First hole band in a continuum model of alternately twisted trilayer WSe₂ at 1.5°, with a 5 meV bias

Take a moiré period of 12.7 nm and a mass of 0.43 mₑ, rounded so that a wave p = (h, j), in reciprocal vectors 60° apart, costs 29|p|² = 29(h² + hj + j²) meV. Summing over g = (1, 0), (−1, 1), (0, −1), and with illustrative couplings, one valley's holes see −10 Σ cos(g·r + 108°) + 2.5 in layer 1, −20 Σ cos(g·r − 108°) in layer 2 and −10 Σ cos(g·r + 108°) − 2.5 in layer 3. Tunnelling out of layer 2 multiplies by −6 Σ exp(iq·r), over q = (−1/3, −1/3), (2/3, −1/3), (−1/3, 2/3). Bloch vector k has p = k + G + K in layers 1 and 3 and k + G − K in layer 2, with K = (1/3, 1/3). G is any reciprocal vector. With bands E₁(k) ≤ E₂(k) ≤ …, bound the first one's width W and the gap Δ = min E₂ − max E₁, and test whether the band is topological.

Bounds not marked as approximate are rounded outwards (lower ones down, upper ones up), scaled squared distances up and margins down. Percentages and bounds on W and Δ come from the printed numbers.

The potential is at least −58.7 and the tunnelling at most 25.5 in norm, so H ≥ 29|p|² − 84.2. Using that on the waves beyond a cutoff, in the Schur complement, gives a lower matrix to set against Ritz's. At Γ and ±K, combine each wave with its turns by 120°, which takes (1, 0) to (−1, 1), and by 240°, weighted by 1, ωᵐ and ω²ᵐ, with ω = exp(2πi/3). H conserves this rotation index m, and the waves with |p|² ≤ 1/3 give these small matrices:

k | m | layer: diagonal entry | size of coupling | lowest level ≤ | with more waves
Γ | 0 | 1: 29/3 + 2.5 − 10 cos 108° ≈ 15.26; 2: 29/3 − 20 cos 108° ≈ 15.85; 3: 29/3 − 2.5 − 10 cos 108° ≈ 10.26 | 12, 12 | −2.95 | [−4.94, −4.93]
Γ | 1 | 1: 29/3 + 2.5 − 10 cos 228° ≈ 18.858; 2: 29/3 − 20 cos 228° ≈ 23.049; 3: 29/3 − 2.5 − 10 cos 228° ≈ 13.858 | 6, 6 | 9.91 | [−0.64, −0.63]
Γ | 2 | 1: 29/3 + 2.5 − 10 cos 348° ≈ 2.39; 2: 29/3 − 20 cos 348° ≈ −9.90; 3: 29/3 − 2.5 − 10 cos 348° ≈ −2.61 | 6, 6 | −14.90 | [−22.78, −22.77]
K | 0 | 1: 29/3 + 2.5 − 10 cos 108° ≈ 15.26; 2: 0; 3: 29/3 − 2.5 − 10 cos 108° ≈ 10.26 | 6√3, 6√3 | −9.72 | [−23.74, −23.73]
K | 1 | 1: 29/3 + 2.5 − 10 cos 348° ≈ 2.39; 3: 29/3 − 2.5 − 10 cos 348° ≈ −2.61 | 0 | −2.61 | [−7.39, −7.38]
K | 2 | 1: 29/3 + 2.5 − 10 cos 228° ≈ 18.86; 3: 29/3 − 2.5 − 10 cos 228° ≈ 13.86 | 0 | 13.86 | [2.20, 2.21]
−K | 0 | 1: 2.5; 2: 29/3 − 20 cos 108° ≈ 15.85; 3: −2.5 | 6√3, 6√3 | −9.27 | [−12.89, −12.88]
−K | 1 | 2: 29/3 − 20 cos 348° ≈ −9.896 | – | −9.89 | [−22.55, −22.54]
−K | 2 | 2: 29/3 − 20 cos 228° ≈ 23.05 | – | 23.05 | [3.60, 3.61]

In the whole zone |k| ≤ 1/√3, and one lower matrix serves for all levels below −5 if the omitted waves lie higher:

waves | omitted waves at least | upper − lower for E₁ and E₂ at the corners
36 | 29(√(13/3) − 1/√3)² − 84.2 ≈ −19 | no bound
63 | 29(√(19/3) − 1/√3)² − 84.2 ≈ 25 | up to about 0.93
108 | 29(√(31/3) − 1/√3)² − 84.2 ≈ 117 | up to about 0.0091
162 | 29(√(49/3) − 1/√3)² − 84.2 ≈ 264 | up to about 4.8×10⁻⁵

The rotations and a mirror with complex conjugation leave 1/6 of the zone, a triangle with corners Γ = (0, 0), K′ = (2/3, −1/3) and K = (1/3, 1/3) (K′ is equivalent to −K). Cut it into cells, and let μ ≤ E₁ be the lower matrix's least eigenvalue. For any point c, μ − 29|k − c|² is concave in k, so its least value at the corners bounds the whole cell. With rounded entries, four triangles give E₁ ≥ −25.17:

corners | μ there | c | 29 × squared distance to c | least difference
Γ, (1/3, −1/6), (1/6, 1/6) | −22.78, −22.81, −23.22 | (0.17, 0.03) | 1.02, 0.97, 0.53 | −23.80
(1/6, 1/6), (1/3, −1/6), K | −23.22, −22.81, −23.74 | (0.33, 0.12) | 0.62, 2.36, 1.35 | −25.17
(1/3, −1/6), (1/2, 0), K | −22.81, −23.16, −23.74 | (0.33, 0.12) | 2.36, 0.67, 1.35 | −25.17
(1/3, −1/6), K′, (1/2, 0) | −22.81, −22.55, −23.16 | (0.48, −0.12) | 0.89, 1.18, 0.50 | −23.73

From above, freeze each cell's lowest state at its centre. Its energy is convex in k, so the corners prove E₁ ≤ −20.69:

corners | frozen state's energy there
Γ, (1/3, −1/6), (1/6, 1/6) | −21.89, −22.02, −22.28
(1/6, 1/6), (1/3, −1/6), K | −22.99, −20.74, −22.12
(1/3, −1/6), (1/2, 0), K | −20.69, −22.92, −22.17
(1/3, −1/6), K′, (1/2, 0) | −21.97, −21.60, −22.19

E₂ is bounded from below like E₁, after adding to the lower matrix a large multiple of the projector on the centre's lowest state, which has rank one. Conversely, E₁ ≤ −23.73422 at K, E₁ ≥ −22.54446 at −K and E₂ ≤ −12.88374 at −K, so Δ ≤ 9.66072 and W ≥ 1.18976. The slack is the distance to that, as a share of it. Now bisect the worst cell repeatedly, each half keeping its parent's bound if that is better. Here the corner values and distances aren't rounded.

triangles, at most | min E₁ ≥ | max E₁ ≤ | min E₂ ≥ | W ≤ | slack | time
4 | −25.12 | −20.69 | −13.02 | 4.43 | 272% | 0.6 s
16 | −23.76 | −22.21 | −12.89 | 1.55 | 30% | 2.4 s
64 | −23.73424 | −22.54397 | −12.88378 | 1.19027 | 0.043% | 6.5 s

So 1.18976 ≤ W ≤ 1.19027 and 9.66019 ≤ Δ ≤ 9.66072 meV. The band is isolated, with Δ/W ≥ 8.1, and has m = 2, 0 and 1 at Γ, K and −K. Up to sign, their sum is the Chern number modulo 3, so that is a multiple of 3, perhaps zero.

As the bias (half of which is added to layer 1, and half taken from the last layer) varies from its 5 meV, these are the lowest state's m and the least margin by which it lies below the next:

bias | Γ | K | −K
0 | 2, by 17 | 0, by 17 | 1, by 10
5 | 2, by 16 | 0, by 16 | 1, by 9.6
15 | 2, by 11 | 0, by 11 | 1, by 6.1
40 | 2, by 4.5 | 0, by 0.17 | 0, by 5.0
80 | 2, by 12 | 1, by 10 | 0, by 23

So bands 1 and 2 touch at −K between 15 and 40, and at K between 40 and 80.